Diffusion coefficient of an exclusion process whose hops depend on four neighbours

Each site of an infinite chain is empty (0) or holds a particle (1). Strings of adjacent sites change at these rates:
001000 ⇌ 000100: 1 both ways
001011 ⇌ 000111: 1 both ways
011001 ⇌ 010101: 1 both ways
011010 ⇌ 010110: 1 both ways
011011 ⇌ 010111: 3 both ways
101001 ⇌ 100101: 1 both ways
101010 ⇌ 100110: 1 both ways
101011 ⇌ 100111: 3 both ways
111000 ⇌ 110100: 1 both ways
111001 ⇌ 110101: 3 both ways
111010 ⇌ 110110: 3 both ways
111011 ⇌ 110111: 1 both ways
In equilibrium the sites are independent, and 0, 1 have probabilities 1/3, 2/3. Particles are conserved, so there is no gap: if nothing else is conserved, hydrodynamics predicts that a wave of small wave number k relaxes at the rate Dk². Bound the Green–Kubo coefficient D.

Bounds are rounded outwards (lower ones down, upper ones up). Percentages come from the printed bounds, and the one after “at least” is rounded down.

The density is 2/3, and the particle number's variance per site is χ = 2/9. By the Varadhan–Spohn formula, Dχ is the infimum of ΣPc(d + δG)². The sum is over the forward moves, of probability P, rate c and particle displacement d, and δG is the change in any weighted count G of local patterns. G = 0 gives Dχ ≤ (2/729) + (8/729) + (8/729) + (8/729) + (16/729)(3) + (8/729) + (8/729) + (16/729)(3) + (8/729) + (16/729)(3) + (16/729)(3) + (32/729) = 274/729, so D ≤ 137/81.

Upper bounds. Let N count a pattern, with * for any site. Scaling one count optimally removes b²/A, where b = ΣPc·d·δG and A = ΣPc·δG². For G = N(1*111) − N(111*1), the flux Pc, in units of 1/59049, splits by (d, δG) as (1, −1): 4992, (1, 0): 14386, (1, 1): 2656, (1, 2): 160. The distinct gains from a pattern of up to 5 sites that contains no 0, alone or less its mirror image:
G | b | A | D ≤
N(1**11) | −80/6561 | 0.3520 | 1.690
N(1*111) | −112/6561 | 0.1813 | 1.685
N(1**11) − N(11**1) | −160/6561 | 0.1274 | 1.671
N(1*111) − N(111*1) | −224/6561 | 0.1404 | 1.654
Together, N(1*111) − N(111*1), N(1*11) − N(11*1) and N(1**11) − N(11**1) have A = [[8288,4896,4192], [4896,9072,−2304], [4192,−2304,7520]]/59049 and b = (−224/6561, 0, −160/6561). The weights −A⁻¹b = (57/89, −0.420, −0.294) remove b·A⁻¹b, and give D ≤ 1.626.

Lower bounds. Take other reversible rates a, of either sign, on the same moves, such that forward minus backward rates in a window equal h(window less its last site) − h(window less its first). Then ΣPa·δG = 0 for every G, and Cauchy–Schwarz gives Dχ ≥ (ΣPad)²/Σ(Pa²/c).
With each rule padded to 6 sites, take a = −5 for 001000→000100, 2 for 001011→000111, 5 for 011001→010101, 2 for 011010→010110, 4 for 011011→010111, 5 for 101001→100101, 5 for 101010→100110, 7 for 101011→100111, 2 for 111000→110100, 7 for 111001→110101, 4 for 111010→110110, 6 for 111011→110111. Then h = −5[**1**] + 5[**1*1] + 5[**11*] − 3[**111] − 5[*1**1] + 3[*1*11] + 5[*11**] − 3[*111*] − 5[1**1*] + 5[1*1**] + 3[11*1*] − 3[111**], where brackets test a pattern. So Dχ ≥ (26/27)²/(7774/2187), and D ≥ 27/23.

Optimizing over all patterns, or all such rates, within a window:
sites | independent choices of a | D ≥ | D ≤ | seconds
2 | – | – | 1.692 | <0.01
3 | – | – | 1.692 | <0.01
4 | – | – | 1.692 | <0.01
5 | – | – | 1.626 | 0.01
6 | 2 | 1.174 | 1.517 | 0.04
7 | – | – | 1.506 | 0.1
8 | 4 | 1.273 | 1.499 | 0.8
10 | 15 | 1.357 | – | 1

So 1.357 ≤ D ≤ 1.499, a width of 9.5% of the upper bound. The uncorrelated estimate G = 0 is too high by at least 12%. With the same rates at other densities (a on 8 sites, G on 7):
density | bound from G = 0 | D ≥ | D ≤
2/11 | 0.6411 | 0.3932 | 0.5052
2/5 | 0.9616 | 0.5092 | 0.7578
6/7 | 1.710 | 1.446 | 1.611
18/19 | 1.358 | 1.283 | 1.336